The one-dimensional soft-Coulomb model of [He–H–H–H]⁺

Four electrons on a continuous line repel by w(r) = 1/√(r² + 2.25), in atomic units. Fixed nuclei of charges 2, 1, 1 and 1 at x = −2.25, −0.75, 0.75 and 2.25 attract each with v(x) = −2/√((x + 2.25)² + 2.25) − 1/√((x + 0.75)² + 2.25) − 1/√((x − 0.75)² + 2.25) − 1/√((x − 2.25)² + 2.25). E is the lowest singlet, and E′ the second singlet. Nuclear repulsion is not included.

Bounds, including those on v and orbital energies, are rounded outwards (lower ones down, upper ones up). Gaps come from the printed numbers.

Cutting the line at ±17 with Neumann conditions can only lower E, and v ≥ −0.305 outside. With one, two, three or four electrons out there, their repulsion dropped and the rest bounded as below, the energy is at least −5.034 − 0.305 = −5.339, −3.928 − 2 × 0.305 = −4.538, −2.210 − 3 × 0.305 = −3.125 or −4 × 0.305 = −1.220. So a lower bound for |x| < 17 holds on the whole line, up to −5.339.

At the nuclei, v(−2.25) = −4/3 − 1/√4.5 − 1/√11.25 − 1/√22.5 = −2.314, v(−0.75) = −2/√4.5 − 2/3 − 1/√4.5 − 1/√11.25 = −2.379, v(0.75) = −2/√11.25 − 1/√4.5 − 2/3 − 1/√4.5 = −2.206 and v(2.25) = −2/√22.5 − 1/√11.25 − 1/√4.5 − 2/3 = −1.858. Inside the cuts, orbitals 1 to 4 have energies of at least −2.210, −1.842, −1.473, −1.147. Dropping w gives E ≥ −2 × 2.210 − 2 × 1.842 = −8.104.

A preliminary trial state gives E ≤ −5.75. Bazley's inequality w ≥ P[P(w + c)⁻¹P]⁻¹P − c holds for any projection P and shift c > 0. If P keeps the orbital products with energy under the cutoff −5.75 + 6c, all others stay at or above −5.75, and a finite matrix gives the bound. Projected singly, the pairs in the orbitals (1,1,2,2), even or odd under exchange, would trade means for harmonic means:
pair | number | ⟨w⟩ | 1/⟨1/(w + 0.05)⟩ − 0.05
(1,1) even | 1 | 0.513 | 0.479
(1,2) odd | 3 | 0.430 − 0.077 ≈ 0.353 | 0.326
(1,2) even | 1 | 0.430 + 0.077 ≈ 0.507 | 0.468
(2,2) even | 1 | 0.420 | 0.354
First order is about −8.104 + 0.513 + 3 × 0.353 + 0.507 + 0.420 ≈ −5.605. The cutoff −5.45 keeps 155 singlets and gives −5.759. The best trial state's main configurations in the first eight orbitals have these uncertified weights.
orbitals | energy | in that matrix's lowest state | in the best trial state
(1,1,2,2) | −2 × 2.210 − 2 × 1.842 = −8.104 | 0.7723 | 0.7703
(1,1,2,4) | −2 × 2.210 − 1.842 − 1.147 = −7.409 | 0.1109 | 0.1117
(1,2,2,3) | −2.210 − 2 × 1.842 − 1.473 = −7.367 | 0.0748 | 0.0751
(1,1,2,3) | −2 × 2.210 − 1.842 − 1.473 = −7.735 | 0.0229 | 0.0230
(1,1,3,3) | −2 × 2.210 − 2 × 1.473 = −7.366 | 0.0107 | 0.0108
(1,2,3,4) | −2.210 − 1.842 − 1.473 − 1.147 = −6.672 | 0.0016 | 0.0017
(1,2,3,3) | −2.210 − 1.842 − 2 × 1.473 = −6.998 | 0.0011 | 0.0011
all others | – | 0.0057 | 0.0063

Rayleigh–Ritz with walls at ±17 gives upper bounds, and gaps are relative to w's effect, 2.35.
c | cutoff | Neumann states | lower | upper | gap | time
0.05 | −5.45 | 155 | −5.7588 | −5.7553 | 0.15% | 0.16 s
0.15 | −4.85 | 375 | −5.7571 | −5.7556 | 0.064% | 0.29 s
0.3 | −3.95 | 1146 | −5.75622 | −5.75576 | 0.020% | 1.3 s
So −5.75622 ≤ E ≤ −5.75576. Removing electrons in turn (the least spin is lowest, by Lieb–Mattis) leaves [He–H–H–H]²⁺ in [−5.03333, −5.03305], costing 0.72243 to 0.72317, then [He–H–H–H]³⁺ in [−3.92776, −3.92775], costing 1.10529 to 1.10558, then [He–H–H–H]⁴⁺ in [−2.20907, −2.20906], costing 1.71868 to 1.71870.

The same method encloses the other state.
state | bound without w (inside the cuts) | main orbitals and weight | lower | upper | minus E
second singlet | −7.735 | (1,1,2,3), 60% | −5.44005 | −5.43918 | [0.31571, 0.31704]

Moving the four nuclei gives:
spacings | nuclear repulsion | that plus E | E′ − E
0.5, 0.5, 0.5 | 4w(0.5) + 3w(1) + 2w(1.5) = 5.1367 | [−1.53314, −1.53228] | [0.35251, 0.35508]
1, 1, 1 | 4w(1) + 3w(2) + 2w(3) = 4.0151 | [−2.2233, −2.2219] | [0.3486, 0.3513]
1.5, 1.5, 1.5 | 4w(1.5) + 3w(3) + 2w(4.5) = 3.201682 | [−2.55454, −2.55407] | [0.31571, 0.31704]
2, 2, 2 | 4w(2) + 3w(4) + 2w(6) = 2.6256 | [−2.6920, −2.6908] | [0.2674, 0.2704]
3, 3, 3 | 4w(3) + 3w(6) + 2w(9) = 1.8968 | [−2.7349, −2.7334] | [0.1849, 0.1890]
The total falls at each step outwards.